Quenched free energy of a disordered monomer–dimer gas on a ladder

Dimers cover bonds of an infinite two-leg ladder without sharing sites. A step adds a rung, with weight u for a dimer on it, and x for each dimer from it to the next rung. Steps are independently of type A with u = 2 or B with u = 4, equally likely, and x = 2 throughout. Bound γ = lim ⟨ln Z⟩/N = −βf per step.

Bounds are rounded outwards (lower ones down, upper ones up), as are the least and greatest ratios below. Gaps come from the printed numbers.

The state is the number of dimers that reach forward, 0, 1 or 2. From the old state (row) to the new (column), the transfer matrices are A = [3 4 4; 1 2 0; 1 0 0] and B = [5 4 4; 1 2 0; 1 0 0].

By Jensen, averaging Z itself bounds γ from above: (1/2)A + (1/2)B = [4 4 4; 1 2 0; 1 0 0] has the characteristic polynomial λ³ − 6λ² + 8 and top eigenvalue 5.7588, so γ ≤ 1.7508. Multiplying each type's matrix by some c > 0 only adds ⟨ln c⟩ to γ, but can improve this annealed bound (Morita). Annealing shifts the types' frequencies to 0.438 and 0.562, and c = (5, 4) counters that. It gives [35 36 36; 9 18 0; 9 0 0]/2, with eigenvalue 25.5602, and subtracting (1/2) ln 5 + (1/2) ln 4 leaves γ ≤ 1.7432. Such weights on runs of 2, 3 and 4 steps give 1.7430874, 1.7430872 and 1.7430871. From below, ln Z is convex in the entries' logarithms, so each entry may be replaced by its geometric mean: [3.873 4 4; 1 2 0; 1 0 0] has eigenvalue 5.6689, and γ ≥ 1.7349.

End the product of matrices with the column e = (4, 1, 1), which doesn't change γ. A step M after the k steps W multiplies Z by a weighted mean of the ratios of WMe's components to We's, whatever came earlier. So the mean logarithms of the least and greatest ratio bound γ.
k = 0: Ae = (20, 6, 4): 4 to 6; Be = (28, 6, 4): 4 to 7. So ln 4 ≤ γ ≤ (1/2) ln 6 + (1/2) ln 7, or 1.386 ≤ γ ≤ 1.869.
k = 1: AAe = (100, 32, 20): 5 to 16/3; ABe = (124, 40, 28): 31/5 to 7; BAe = (140, 32, 20): 5 to 16/3; BBe = (180, 40, 28): 45/7 to 7. So (1/2) ln 5 + (1/4) ln(31/5) + (1/4) ln(45/7) ≤ γ ≤ (1/2) ln(16/3) + (1/2) ln 7, or 1.726 ≤ γ ≤ 1.810.
k = 2: AAAe = (508, 164, 100): 5 to 41/8; AABe = (644, 204, 124): 31/5 to 161/25; ABAe = (628, 204, 140): 5 to 51/10; ABBe = (812, 260, 180): 45/7 to 203/31; BAAe = (708, 164, 100): 5 to 41/8; BABe = (892, 204, 124): 31/5 to 51/8; BBAe = (908, 204, 140): 5 to 51/10; BBBe = (1172, 260, 180): 45/7 to 293/45. So 1.726 ≤ γ ≤ 1.750.
k = 3: AAAAe = (2580, 836, 508): 645/127 to 209/41; AAABe = (3244, 1052, 644): 811/127 to 161/25; AABAe = (3260, 1036, 628): 815/161 to 259/51; AABBe = (4196, 1332, 812): 6.515 to 203/31; ABAAe = (3180, 1036, 708): 177/35 to 259/51; ABABe = (3988, 1300, 892): 997/157 to 325/51; ABBAe = (4100, 1316, 908): 227/45 to 329/65; ABBBe = (5276, 1692, 1172): 6.497 to 293/45; BAAAe = (3596, 836, 508): 899/177 to 209/41; BAABe = (4532, 1052, 644): 6.401 to 161/25; BABAe = (4516, 1036, 628): 5.062 to 259/51; BABBe = (5820, 1332, 812): 6.524 to 203/31; BBAAe = (4596, 1036, 708): 177/35 to 259/51; BBABe = (5772, 1300, 892): 6.356 to 325/51; BBBAe = (5916, 1316, 908): 227/45 to 329/65; BBBBe = (7620, 1692, 1172): 6.501 to 293/45. The unrounded ratios give 1.7421 ≤ γ ≤ 1.7460.

Gaps are relative to the plain annealed bound's excess over the last row's midpoint, 0.0077.
k | sequences | γ ≥ | γ ≤ | gap | time
3 | 16 | 1.7421 | 1.7460 | 51% | <0.01 s
4 | 32 | 1.7423 | 1.7435 | 16% | <0.01 s
5 | 64 | 1.74303 | 1.74322 | 2.5% | <0.01 s
6 | 128 | 1.743055 | 1.743104 | 0.64% | <0.01 s
7 | 256 | 1.7430844 | 1.7430930 | 0.11% | <0.01 s
8 | 512 | 1.7430856 | 1.7430880 | 0.031% | <0.01 s
10 | 2,048 | 1.74308703 | 1.74308715 | 0.0016% | 0.01 s

The periodic chain AB = [23 20 12; 7 8 4; 5 4 4] grows at 1.7361 per step, below γ. Long pure stretches, with eigenvalues 5.0839 and 6.5033, give 1.7492, above γ.